A sum of squares for two coupled anharmonic coordinates

(a) A particle in two dimensions has H = −∇² + V with V = 9x⁴ + 2y⁴ − 9xy² + y²/2 (ħ²/2m = 1). E₀ is its lowest energy. Enclose E₀ between a sum of squares and a Gaussian.
(b) As in (a), with V = 9x⁴ + 4y⁴ − 9xy² + y²/2.
(c) As in (a), with V = 9x⁴ + 9y⁴ − 9xy² + y²/2.

Bounds are rounded outwards (lower ones down, upper ones up). Gaps and percentages come from the rounded numbers as printed.

(a) For any real vector field W, H = ΣAᵢ†Aᵢ + U with Aᵢ = ∂ᵢ + Wᵢ and U = V + div W − |W|². So E₀ ≥ min U.

W = (x, 0) has div W = 1 and |W|² = x², so
  U = 9x⁴ + 2y⁴ − 9xy² − x² + y²/2 + 1
    = 9(x² − y²/3 − 1/18)² + (y² − 5/3)² + 6(xy − 3y/4)² + y²/8 − 65/36
and E₀ ≥ −65/36 > −1.81.

W = (3x/2 − 1, y/2) has div W = 2 and |W|² = 9x²/4 + y²/4 − 3x + 1, so
  U = 9x⁴ + 2y⁴ − 9xy² − 9x²/4 + y²/4 + 3x + 1
    = 9(x² − 7y²/36 − 19/72)² + (239/144)(y² − 288x/239 − 385/478)² + (7/2)(xy − 5y/7)² + (43/478)(x − 53/43)² + 3y²/14 − 289/344
and E₀ ≥ −289/344 > −0.85.

W = (3x − 4y²/3, y/3) has div W = 10/3 and |W|² = 16y⁴/9 − 8xy² + 9x² + y²/9, so
  U = 9x⁴ + 2y⁴/9 − xy² − 9x² + 7y²/18 + 10/3
    = 9(x² − y²/36 − 1/2)² + (31/144)(y² − 26/31)² + (1/2)(xy − y)² + 260/279
and E₀ ≥ 260/279 > 0.93.

Upper bound. Let ψ² be Gaussian with variances (α, β) and mean (x₀, 0), so that its kinetic energy is 1/(4α) + 1/(4β). Here ⟨V⟩ = 9x₀⁴ + 54x₀²α + 27α² + 6β² − 9x₀β + β/2. With α = 1/6, β = 1/3 and x₀ = 1/6, E₀ ≤ (3/2 + 3/4) + (145/144 + 2/3 − 1/2 + 1/6) = 517/144 < 3.60.

So 0.93 ≤ E₀ ≤ 3.60, a gap of 50% of the zero-point energy (5.30). Numerically (uncertified) E₀ ≈ 3.249. On the same scale the lower bounds −1.81, −0.85 and 0.93 miss it by 95%, 77% and 44%, and the upper by 6.6%.

(b) W = (x, y) has div W = 2 and |W|² = x² + y², so
  U = 9x⁴ + 4y⁴ − 9xy² − x² − y²/2 + 2
    = 9(x² − 2y²/9 − 2/9)² + (32/9)(y² − 45x/64 − 43/128)² + 4(xy − y/2)² + (159/128)(x − 215/318)² + 373/636
and E₀ ≥ 373/636 > 0.58.

W = (3x/2 − 1/2, y) has div W = 5/2 and |W|² = 9x²/4 + y² − 3x/2 + 1/4, so
  U = 9x⁴ + 4y⁴ − 9xy² − 9x²/4 − y²/2 + 3x/2 + 9/4
    = 9(x² − y²/6 − 17/72)² + (15/4)(y² − 2x/3 − 13/36)² + 3(xy − 2y/3)² + (1/3)(x − 11/24)² + y²/6 + 685/576
and E₀ ≥ 685/576 > 1.18.

W = (7x/3 − 5y²/3, y) has div W = 10/3 and |W|² = 25y⁴/9 − 70xy²/9 + 49x²/9 + y², so
  U = 9x⁴ + 11y⁴/9 − 11xy²/9 − 49x²/9 − y²/2 + 10/3
    = 9(x² − y²/27 − 101/324)² + (98/81)(y² − 45x/196 − 253/588)² + (2/3)(xy − y/2)² + (121/1176)(x − 115/99)² + y²/6 + 8149/3888
and E₀ ≥ 8149/3888 > 2.09.

Upper bound. Here ⟨V⟩ = 9x₀⁴ + 54x₀²α + 27α² + 12β² − 9x₀β + β/2. With α = 1/6, β = 1/4 and x₀ = 1/8, E₀ ≤ (3/2 + 1) + (3657/4096 + 3/4 − 9/32 + 1/8) = 16329/4096 < 3.99.

So 2.09 ≤ E₀ ≤ 3.99, a gap of 45% of the zero-point energy (4.22). Numerically (uncertified) E₀ ≈ 3.782. On the same scale the lower bounds 0.58, 1.18 and 2.09 miss it by 76%, 62% and 40%, and the upper by 4.9%.

(c) W = (3x/2, 3y/2) has div W = 3 and |W|² = 9x²/4 + 9y²/4, so
  U = 9x⁴ + 9y⁴ − 9xy² − 9x²/4 − 7y²/4 + 3
    = 9(x² − y²/18 − 17/72)² + (323/36)(y² − 126x/323 − 215/1292)² + (xy − y)² + (205/323)(x − 301/328)² + 4501/2624
and E₀ ≥ 4501/2624 > 1.71.

W = (2x − 1/3, 5y/3) has div W = 11/3 and |W|² = 4x² + 25y²/9 − 4x/3 + 1/9, so
  U = 9x⁴ + 9y⁴ − 9xy² − 4x² − 41y²/18 + 4x/3 + 32/9
    = 9(x² − y²/9 − 11/36)² + (80/9)(y² − 63x/160 − 61/320)² + 2(xy − y/2)² + (39/320)(x − 1/234)² + 13435/5616
and E₀ ≥ 13435/5616 > 2.39.

W = (2x − 2y², 5y/3) has div W = 11/3 and |W|² = 4y⁴ − 8xy² + 4x² + 25y²/9, so
  U = 9x⁴ + 5y⁴ − xy² − 4x² − 41y²/18 + 11/3
    = 9(x² − y²/36 − 1/4)² + (719/144)(y² − 72x/719 − 173/719)² + x²y²/2 + (647/1438)(x − 173/647)² + 16205/5823
and E₀ ≥ 16205/5823 > 2.78.

Upper bound. Here ⟨V⟩ = 9x₀⁴ + 54x₀²α + 27α² + 27β² − 9x₀β + β/2. With α = 1/6, β = 1/6 and x₀ = 0, E₀ ≤ (3/2 + 3/2) + (3/4 + 3/4 + 1/12) = 55/12 < 4.59.

So 2.78 ≤ E₀ ≤ 4.59, a gap of 41% of the zero-point energy (4.45). Numerically (uncertified) E₀ ≈ 4.384. On the same scale the lower bounds 1.71, 2.39 and 2.78 miss it by 60%, 45% and 36%, and the upper by 4.6%.